Finite-size gap criteria for a 6-state chain with a matrix-product ground state

On an infinite chain with the states |0⟩, |1⟩, |2⟩, |3⟩, |4⟩, |5⟩, Ω has amplitudes ⋯A(s₁)A(s₂)⋯, where
A(0) = [[0,0,2], [0,0,0], [0,0,0]]
A(1) = [[0,0,0], [0,0,0], [0,1,0]]
A(2) = [[1,0,0], [0,1,0], [0,0,−2]]
A(3) = [[0,0,0], [0,0,0], [2,0,0]]
A(4) = [[0,1,0], [0,0,2], [0,0,0]]
A(5) = [[0,0,0], [1,0,0], [0,−1,0]]
In H = Σhᵢ, each h projects 2 adjacent sites on the kernel of their density matrix in Ω. Bound the bulk gap Δ.

All bounds are rounded outwards (lower ones down, upper ones up). The percentage width comes from the printed bounds, as does the percentage after “at least”, which is rounded down.

The entries of A(s₁)A(s₂) give the 2-site states that occur in Ω:
(1,1): 4|03⟩ + |22⟩ + |45⟩
(1,2): 2|01⟩ − 2|05⟩ + |24⟩ + |42⟩
(1,3): −4|02⟩ + 2|20⟩ + 2|44⟩
(2,1): |25⟩ + 4|43⟩ + |52⟩
(2,2): |22⟩ + 2|41⟩ − 2|45⟩ + |54⟩
(2,3): 2|24⟩ − 4|42⟩ + 2|50⟩
(3,1): |15⟩ − 4|23⟩ + 2|32⟩ − |55⟩
(3,2): |12⟩ − 2|21⟩ + 2|25⟩ + 2|34⟩ − |52⟩
(3,3): 2|14⟩ + 4|22⟩ + 4|30⟩ − 2|54⟩
They span 9 of 36 dimensions. Products of length 2 span all 3×3 matrices and 3 sites have exactly 9 zero-energy states. So on any longer stretch those differ only by their end indices, and Ω is the infinite chain's only one. The range of h is the orthogonal complement, spanned by these vectors:
|00⟩; |04⟩; |10⟩; |11⟩; |13⟩; |31⟩; |33⟩; |35⟩; |40⟩; |51⟩; |53⟩
|01⟩ + |05⟩; |01⟩ − |24⟩ − |42⟩ − |50⟩; |05⟩ + 2|24⟩ − 2|50⟩
|20⟩ − |44⟩; |02⟩ + |20⟩ + |44⟩
2|14⟩ − |30⟩; |14⟩ − |22⟩ + |30⟩ + |41⟩ + |45⟩ + |54⟩; |30⟩ − |41⟩ + 2|54⟩; |03⟩ − 2|22⟩ + 2|30⟩ − |41⟩ − 2|45⟩
|21⟩ + |34⟩; |12⟩ − |21⟩ − |25⟩ + |52⟩; 2|12⟩ + |21⟩; 2|25⟩ − |34⟩ − |43⟩ + 2|52⟩
|15⟩ + |55⟩; |15⟩ − |32⟩ − |55⟩; |15⟩ + |23⟩ + |32⟩ − |55⟩

H² is H plus anticommutators, and only those of overlapping terms can be negative. Projectors obey {h₁,h₂} ≥ −c(h₁ + h₂), where c² is the largest eigenvalue x < 1 of h₁h₂. Its distinct blocks with such an x above 0:
On the 12 states connected to |001⟩ h₁ and h₂ have ranks 9 and 9; (x − 1)⁶(125316x³ − 52477x² + 4448x − 64) = 0; x = 0.3094
On the 5 states connected to |002⟩ h₁ and h₂ have ranks 4 and 4; (9x − 1)(x − 1)³ = 0; x = 1/9
On the 20 states connected to |003⟩ h₁ and h₂ have ranks 14 and 14; x = 0.3013
On the 32 states connected to |011⟩ h₁ and h₂ have ranks 21 and 21; x = 0.2927
On the 27 states connected to |012⟩ h₁ and h₂ have ranks 18 and 18; x = 0.3116
On the 35 states connected to |013⟩ h₁ and h₂ have ranks 24 and 24; x = 0.3363
On the 30 states connected to |033⟩ h₁ and h₂ have ranks 22 and 22; x = 0.3450
On the 21 states connected to |115⟩ h₁ and h₂ have ranks 17 and 17; x = 0.3867
On the 7 states connected to |153⟩ h₁ and h₂ have ranks 6 and 6; (121x − 16)(x − 1)⁵ = 0; x = 16/121
So c ≤ 0.622: H² ≥ (1 − 2c)H has coefficient −0.244 and fails.

Finite-size criteria. Let εₘ be the least nonzero level of m consecutive terms. Here ε₃ ≥ 0.3855, so for weights wⱼ the translates of (Σwⱼhⱼ)² sum to at least ε₃(Σwⱼ)²H/3, by Cauchy–Schwarz. That sum counts the products of terms n apart with weight qₙ = Σwⱼwⱼ₊ₙ. Compared with q₁H², it lacks only products of commuting terms, which are ≥ 0, and h² = h bounds its excess.
Knabe's flat weights: w = (1, 1, 1), q = (3, 2, 1), so 2H² + H ≥ (3²/3)·0.3855H, and Δ ≥ 0.0782.
Gosset and Mozgunov's j(m + 1 − j): w = (3, 4, 3), q = (34, 24, 9), so 24H² + 10H ≥ (10²/3)·0.3855H, and Δ ≥ 0.118.

The transfer map E(X) = ΣA(s)XA(s)ᵀ is [[1,1,4], [1,1,4], [4,2,4]] on X₁₁,X₂₂,X₃₃, [[1,2], [−1,−2]] on X₁₂,X₂₃ (likewise transposed) and −2 on X₁₃ (likewise transposed). From (x + 2)³(x + 1)²x³(x − 8) = 0 its top eigenvalue is λ = 8, with left eigenvector L = diag(5, 3, 8) and right R = diag(2, 2, 3). The next in modulus is −2, so the correlation length is 0.721.

One site has density matrix [[30,0,0,0,0,0], [0,8,0,0,0,−8], [0,0,56,0,0,0], [0,0,0,32,0,0], [0,0,0,0,23,0], [0,−8,0,0,0,11]]/160. A single mode Σₓe^(ikx)(Oₓ − ⟨O⟩)Ω is orthogonal to Ω, so Δ is at most its energy f/S, where f and S are the Fourier sums over all x of ⟨O₀†HOₓ⟩ and of the connected Cₓ = ⟨O₀†Oₓ⟩. The 9 best distinct bounds from the |s⟩⟨t|, with k the best multiple of π/2 or π/3 for each O:
O | ⟨O⟩ | C₀, C₁, C₂ | f | k | S | Δ ≤
|0⟩⟨0| | 3/16 | 39/256, −9/256, 3/256 | 0.1613 − (1/32) cos k | π | 65/256 | 0.759
|0⟩⟨2| | 0 | 7/20, −3/64, 3/256 | 0.4247 − 0.0008416 cos k | π | 19/40 | 0.896
|2⟩⟨0| | 0 | 3/16, −3/64, 3/256 | 0.2244 − 0.04758 cos k | π | 5/16 | 0.871
|2⟩⟨1| | 0 | 1/20, −1/80, 1/320 | 0.05404 − 0.01269 cos k | π | 23/280 | 0.813
|2⟩⟨3| | 0 | 1/5, −1/20, 1/80 | 0.2375 − 0.05075 cos k | π | 1/3 | 0.865
|3⟩⟨1| | 0 | 1/20, 0, 0 | 0.0472 − (1/110) cos k | 0 | 1/20 | 0.763
|3⟩⟨2| | 0 | 7/20, −1/20, 1/80 | 0.4035 + 0.002978 cos k | π | 29/60 | 0.829
|3⟩⟨3| | 1/5 | 4/25, −1/25, 1/100 | 0.1626 − (2/55) cos k | π | 4/15 | 0.747
|4⟩⟨0| | 0 | 3/16, 0, −3/512 | 0.1736 − (45/1888) cos k | π/3 | 897/4672 | 0.843
Optimizing a plane wave of one tensor B that replaces the A's on 1, 2 sites (45, 270 parameters, 0.2 s) gives Δ ≤ 0.392, 0.375 at k = π.

The lower bounds from each length follow. A semidefinite program also finds a γ for which H² − γH splits into positive m-term pieces and positive distant products, so Δ ≥ γ.
m | largest matrix | εₘ ≥ | Knabe | Gosset–Mozgunov | unknowns in the program | γ | seconds
2 | 35 | 0.3781 | none | none | 46 | 0.0422 | 0.2
3 | 182 | 0.3855 | 0.0782 | 0.118 | 2325 | 0.362 | 9

So 0.362 ≤ Δ ≤ 0.375, a width of 3.5% of the upper bound. The level ε₃ exceeds Δ by at least 2.8%.